Ground state of 20 particles with the Riesz repulsion 1/r² in a 3D harmonic trap

20 identical classical particles move in 3 dimensions, each with the energy U = ρ²/2 at distance ρ from the centre. Each of the 190 pairs adds v = 1/r², with r the straight-line distance. Enclose the lowest energy E₀ over all configurations.

Bounds are rounded outwards (lower ones down, upper ones up). Gaps come from the printed bounds.

The tangent in r² at r = 2.52 gives v ≥ 0.31494 − 0.024797r² (rounded outwards). As Σ_pairs r² ≤ 20 Σρ², each particle is left with U − 0.49594ρ² ≥ 0, and E₀ ≥ 59.8.

The best of 600 numerical descents (point group Cs), with its particles grouped by ρ, and with distances and energies from the unrounded positions:
particles | ρ | nearest r | ΣU | Σv within
2 | 0.63 to 0.66 | 1.293 | 0.42 | 0.60
18 | 1.92 to 2.1 | 1.5 to 1.64 | 35.75 | 26.31
Pairs between rows add 9.26. The total, verified and rounded up, gives E₀ ≤ 72.34.

Let K(x, x′) = Σ_m K_m(ρ, ρ′) P_m(cos γ), with Legendre polynomials of the angle γ at the centre. If each K_m is a positive semidefinite form in a few functions of ρ, then Σ_ij K, with i = j included, is a sum of squares. Subtracting it and sharing the one-body terms among the pairs gives E₀ ≥ 190 min [v − 2K(x, x′) + W(x) + W(x′)] with W = [U − K(x, x)]/19. With functions adapted to the trial configuration above, a semidefinite program picks K at sampled positions, and the minimum is then bounded rigorously on small cells, and far out by the growth of U. Its dual, the relaxed optimum, is a pair distribution that no configuration need have. The table gives its (uncertified) particle count and mean ρ in zones cut midway between the rows above. Gaps are relative to 20a|v′(a)| = 15.4, with a = 1.61 the median nearest distance.
functions for m = 0, 1, … | relaxed optimum | lower bound | gap | seconds
3 1 1 1 | 1.32 at 0.86, 18.68 at 1.74 | 65.14 | 47% | 4.7
4 2 2 1 1 | 0.67 at 0.47, 19.33 at 1.87 | 70.58 | 11% | 4.6
4 3 2 2 1 1 1 | 1.4 at 0.26, 18.6 at 1.94 | 71.61 | 4.7% | 5.6
5 4 3 3 2 2 2 1 1 | 1.24 at 0.26, 18.76 at 1.96 | 72.13 | 1.4% | 6.0
6 5 4 3 3 3 2 2 1 1 1 0 1 | 1.19 at 0.22, 18.81 at 1.96 | 72.15 | 1.2% | 9.4

A harmonic costs nothing on a thin shell where its own sum vanishes. On the trial's largest row, the unrounded angles give Σ_ij P_m(cos γ) = 0.0003, 0.07, 0.005, 0.24, 0.21, 1.25, 60.73, 41.21, 12.12, 9.31, 0.95, 11.04 for m = 1 to 12. Of the best kernel's gap of 0.19 (with shares from unrounded values), 23% is the trial's Σ_ij K, led by m = 4 (6%), m = 6 (5%), m = 0 (4%) and m = 9 (3%). Passing from sampled positions to whole cells loses 8%, and the rest is pairs above the minimum.

The number n of particles with ρ < 1.3125 is 2 in the trial and 1.19 in the best kernel's relaxed optimum. Once n is fixed, pairs with two, one or no particles there can have separate minima. For n = 2 a new kernel gives 1 × 0.39236 + 36 × 0.38242 + 153 × 0.37931 ≥ 72.19. One more kernel is made for n = 0 to 1 together and one for n = 3 to 20 together (27 s in all), and each n takes the best bound from any kernel, the earlier ones included:
n | E, at least
0 | 72.26
1 | 72.17
2 | 72.19
3 | 72.29
4 | 72.40
5 to 20 | 72.52
Bounds above 72.34 rule out all but n = 0 to 3 for a ground state. In all, 72.17 ≤ E₀ ≤ 72.34, a gap of 1.1% against the tangent's 81%.